BH⁵⁺ at a bond length of 2.5, 4pπ state: a lower bound for an excited state, by cutting at its nodes

An electron moves around two fixed nuclei on the z axis: A, of charge 5, at z = −1.25, and B, of charge 1, at z = 1.25. The boron nucleus is A, not B. The electron's distances are a from A and b from B. In atomic units, without the constant Coulomb energy between A and B,
  H = −∇²/2 + V, with V = −5/a − 1/b.
Use the prolate spheroidal coordinates λ = 2(a + b)/5 and μ = 2(a − b)/5, and let p = λ² − μ², so that λ ≥ 1, −1 ≤ μ ≤ 1 and V = 16μ/(5p) − 24λ/(5p). The eigenfunctions with angular momentum 1 about the axis can be taken to be (x + iy) times a function of λ times a function of μ. E is the energy of the one with two nodes in λ and no nodes in μ, named here by its united-atom limit. Numerically, E ≈ −0.974384 (computed). The task is to prove E ≥ −0.976 without a basis set.

With the factor x + iy taken out, 3.125p(H + 0.976) acts as the sum of
  L = −(λ² − 1)∂²/∂λ² − 4λ∂/∂λ + 3.05λ² − 15λ and
  M = −(1 − μ²)∂²/∂μ² + 4μ∂/∂μ + 10μ − 3.05μ².
Let F be L's eigenvalue with two nodes, and G be M's with no nodes. If −0.976 is replaced by a higher energy, F + G falls, because p > 0, and it vanishes at E. So the claim is that F + G ≥ 0. Numerically F ≈ 4.8201 and G ≈ −4.7832, so the two lower bounds can afford to lose 0.0369 between them.

To bound an eigenvalue with n nodes, cut the range at any n points. Vanishing there is n conditions, so by the min–max principle the eigenvalue is at least the lowest of the pieces' own lowest eigenvalues, for functions that vanish at the cuts. Nothing is lost if the cuts are at the true nodes. By Barta's inequality, a piece's lowest eigenvalue is at least the infimum of w = Lφ/φ, or Mφ/φ, for any smooth φ that is positive inside it. Take φ to be exp(−S) times a factor that vanishes at the cuts, with separate coefficients in S on each piece. Each round works on one variable, and first tries moving its cuts, if any are free to move. If there are none, or that wins back too little of the loss, it adds a term instead. The terms to try are drawn at random from a short list, with some constants sized from the computed mean of λ on its outermost piece. They are judged by the total over the pieces, since moving the cuts can share out a gain. Optimized values are only computed. The losses come from the printed numbers, as does the final percentage, which is rounded up.

A hydrogen-like 4p orbital with this energy has its radial nodes at r ≈ 0.989 and 2.59. At that distance from the axis in the midplane, λ = √(1 + 0.64r²), so first cut at λ = 1.3 and 2.3. With only λ in S, some piece has no bound (computed), so include ln(λ) too.
On 1 ≤ λ ≤ 1.3, with φ = (1.3 − λ) exp(−αλ − β ln(λ)),
  w = −β(λ² − 1)/λ² + 4β + (4α − 15)λ + 3.05λ² − 2β(λ² − 1)/(λ(1.3 − λ)) − 2α(λ² − 1)/(1.3 − λ) + 4λ/(1.3 − λ) − (β/λ + α)²(λ² − 1).
The best choice is α ≈ 4.56 and β ≈ −1.20, for which inf w ≈ 14.8.
On 1.3 ≤ λ ≤ 2.3, with φ = (2.3 − λ)(λ − 1.3) exp(−αλ − β ln(λ)),
  w = −β(λ² − 1)/λ² + 4β + (4α − 15)λ + 3.05λ² + 2β(3.6 − 2λ)(λ² − 1)/(λ(2.3 − λ)(λ − 1.3)) − (2 + 14.4λ − 10λ²)/((2.3 − λ)(λ − 1.3)) + 2α(3.6 − 2λ)(λ² − 1)/((2.3 − λ)(λ − 1.3)) − (β/λ + α)²(λ² − 1).
The best choice is α ≈ 0.503 and β ≈ 2.95, for which inf w ≈ 3.9.
On λ ≥ 2.3, with φ = (λ − 2.3) exp(−αλ − β ln(λ)),
  w = −β(λ² − 1)/λ² + 4β + (4α − 15)λ + 3.05λ² + 2β(λ² − 1)/(λ(λ − 2.3)) + 2α(λ² − 1)/(λ − 2.3) − 4λ/(λ − 2.3) − (β/λ + α)²(λ² − 1).
The best choice is α ≈ 1.746 and β ≈ −1.335, for which inf w ≈ −1.8.

μ needs no cut.
On −1 ≤ μ ≤ 1, with φ = exp(−αμ),
  w = −α²(1 − μ²) + (10 − 4α)μ − 3.05μ².
The best choice is α ≈ 2.09, for which inf w ≈ −4.878.

Round 1. The bounds lose 6.6 on F and 0.095 on G, so work on F. The lowest piece is λ ≥ 2.3. A piece's level rises as it shrinks, so adjust the cuts numerically, towards equal bounds. Rounded, the new cuts are at λ = 1.502 and 2.758, and inf w on the pieces is 4.47, 4.44 and 4.47.

Round 2. The bounds lose 0.38 on F and 0.095 on G, so work on F. An attempt to move the cuts gains little. The piece whose bound is furthest below its own computed level is λ ≥ 2.758, where the best S is about 1.7464λ − 1.84 ln(λ), for which w is 75.72, 5.46, 4.88, 9.50 and 19.65 at λ = 2.8, 3.4, 4.5, 7.2 and 12.5. Try another term in S:
  term | inf w on each piece
  ln(5 + λ) | 4.52, 4.44, 5.33
  1/(1 + λ) | 4.51, 4.45, 5.32
  1/λ | 4.51, 4.44, 5.37
  λ³ | 4.52, 4.44, 4.47
On the unbounded piece, λ² or λ³ would send w to −∞, so neither is ever used there, and the last entry in such a row is just the old bound.
Keep 1/λ, which has the highest total, so that S = αλ + β ln(λ) + γ/λ.

Round 3. The bounds lose 0.38 on F and 0.095 on G, so work on F. The lowest piece is 1.502 ≤ λ ≤ 2.758. A piece's level rises as it shrinks, so adjust the cuts numerically, towards equal bounds. Rounded, the new cuts are at λ = 1.4932 and 2.7242, and inf w on the pieces is 4.7964, 4.7999 and 4.7982.

Round 4. The bounds lose 0.024 on F and 0.095 on G, so work on G. The best S is about 2.09μ, for which w is −4.776, −4.859, −4.368, −3.501 and −2.213 at μ = −0.9, −0.5, 0, 0.4 and 0.8. Try another term in S:
  term | inf w
  ln(2 − μ) | −4.7856
  1/(2 − μ) | −4.8139
  μ⁶ | −4.8589
Keep ln(2 − μ), so that S = αμ + β ln(2 − μ).

The bounds are now about 4.7964 and −4.7856, whose sum is safely positive. So it is enough to prove F ≥ 4.79 and G ≥ −4.79. On each piece, try subsets of the terms, and keep the fewest that leave room for rounding. Round their coefficients one at a time, optimizing the rest again. With these rounded coefficients, each piece's inequality is one for a polynomial on an interval, and is proved by Bernstein subdivision:
  1 ≤ λ ≤ 1.4932: φ = (1.4932 − λ) exp(−S) with S = 3.766λ − 2.9 ln(λ) − 1.3/λ gives w ≥ 4.79
  1.4932 ≤ λ ≤ 2.7242: φ = (2.7242 − λ)(λ − 1.4932) exp(−S) with S = 1.73447λ − 0.23 ln(λ) − 0.08/λ gives w ≥ 4.79
  λ ≥ 2.7242: φ = (λ − 2.7242) exp(−S) with S = 1.628λ + 5.46/λ gives w ≥ 4.79
  −1 ≤ μ ≤ 1: φ = exp(−S) with S = 1.699μ − 1.1 ln(2 − μ) gives w ≥ −4.79
Hence F + G ≥ 0, and E ≥ −0.976, which is within 0.17% of the computed E.